7 repelling beads joined by 10 springs

Classical beads a to g move in three dimensions. Each of the springs ab, ad, ae, af, ag, bc, bf, bg, cd, ce has the energy r²/2, and each of the 21 pairs of beads adds 1/r², r being their distance. Springs can cross. Enclose the lowest energy E₀.

Bounds are rounded outwards (lower ones down, upper ones up), the best c down, and energies in other dimensions up. Unless stated otherwise, gaps come from the printed bounds, and shares of the gap are rounded so that they add up.

For any w > 0, 1/r² ≥ m(w) − wr²/2 with m = √(2w), and equality at w = 2/r⁴. Giving each pair a weight w leaves Σ m(w) plus a quadratic form in the positions, with the matrix Ω = L − L(w), where L is the springs' graph Laplacian and L(w) that of the weights. So Ω ⪰ 0 proves E₀ ≥ Σ m(w).

Equal weights. The degrees are 5, 4, 3, 2, 2, 2, 2, and det(λ − L) = λ(λ − 2)²(λ − 5)(λ³ − 11λ² + 34λ − 28). Its lowest nonzero root, 1.3187, must cover the eigenvalue 7w of L(w), so w = 0.1883 (rounded down) and E₀ ≥ 12.88.

Paths. There are 10, 11 pairs at graph distances D = 1, 2. Try w = c/D⁴. By Cauchy–Schwarz a pair's r² is at most D times the sum of r² along a shortest path, so it loads each spring there by c/D³, shared equally among such paths. The loads, divided by c, are
ad ae bc: 1 + (10/3)/8 = 1.4167
af ag: 1 + (5/2)/8 = 1.3125
bf bg: 1 + (3/2)/8 = 1.1875
ab cd ce: 1 + (4/3)/8 = 1.1667
Loads up to 1 keep Ω ⪰ 0, so c ≈ 0.7059. The unrounded c gives m ≈ 1.1882, 0.2970 and E₀ ≥ 15.14. Testing Ω directly allows c = 0.7878, for 16.00.

Free weights. E is convex in the Gram matrix of the beads, so its minimum in 6 dimensions is easy to find, and its unrounded distances give the best w, here rounded down.
pairs | D | r | w | m | r in 3D
ab | 1 | 1.177 | 1.04 | 1.4422 | 1.18
ad ae | 1 | 1.383 | 0.546 | 1.0450 | 1.39
af ag | 1 | 1.323 | 0.653 | 1.1428 | 1.33
bc | 1 | 1.403 | 0.515 | 1.0149 | 1.41
bf bg | 1 | 1.270 | 0.768 | 1.2394 | 1.27
cd ce | 1 | 1.287 | 0.729 | 1.2075 | 1.28
ac | 2 | 1.541 | 0.354 | 0.8414 | 1.54
bd be | 2 | 1.907 | 0.151 | 0.5495 | 1.93
cf cg | 2 | 2.244 | 0.0789 | 0.3972 | 2.28
de | 2 | 1.743 | 0.216 | 0.6573 | 1.68
df dg ef eg | 2 | 2.314 | 0.0698 | 0.3736 | 2.04–2.66
fg | 2 | 1.826 | 0.18 | 0.6000 | 1.75
Ω has the diagonal 1.208, 0.607, 0.515, 0.218, 0.218, 0.181, 0.181, and exact elimination finds only the positive pivots 1.21, 0.606, 0.004, 0.001, 0.0009, 0.0003. So E₀ ≥ 17.213. Weights of 14 digits (<0.01 s) give 17.219, and with the best of 150 descents in 3D,
17.219 ≤ E₀ ≤ 17.281.

Relative to the upper bound, the gap is 25% with equal weights, 12% with paths, 7.4% with the best c and 0.36% with free weights. The relaxed optimum spans 4 dimensions (numerically), with Σx² = 4.81, 1.67, 1.52, 1.25 along its principal axes. The trial has Σx² = 5.19, 2.93, 1.28. Of the gap, from unrounded values, 2.1% is the quadratic form Ω, and the tangents lose 97.9%, led by the rows of df (88.7%), fg (4.0%) and de (3.2%). The best energies found in 1D (25.999) and in 2D (18.543) obey the same bound.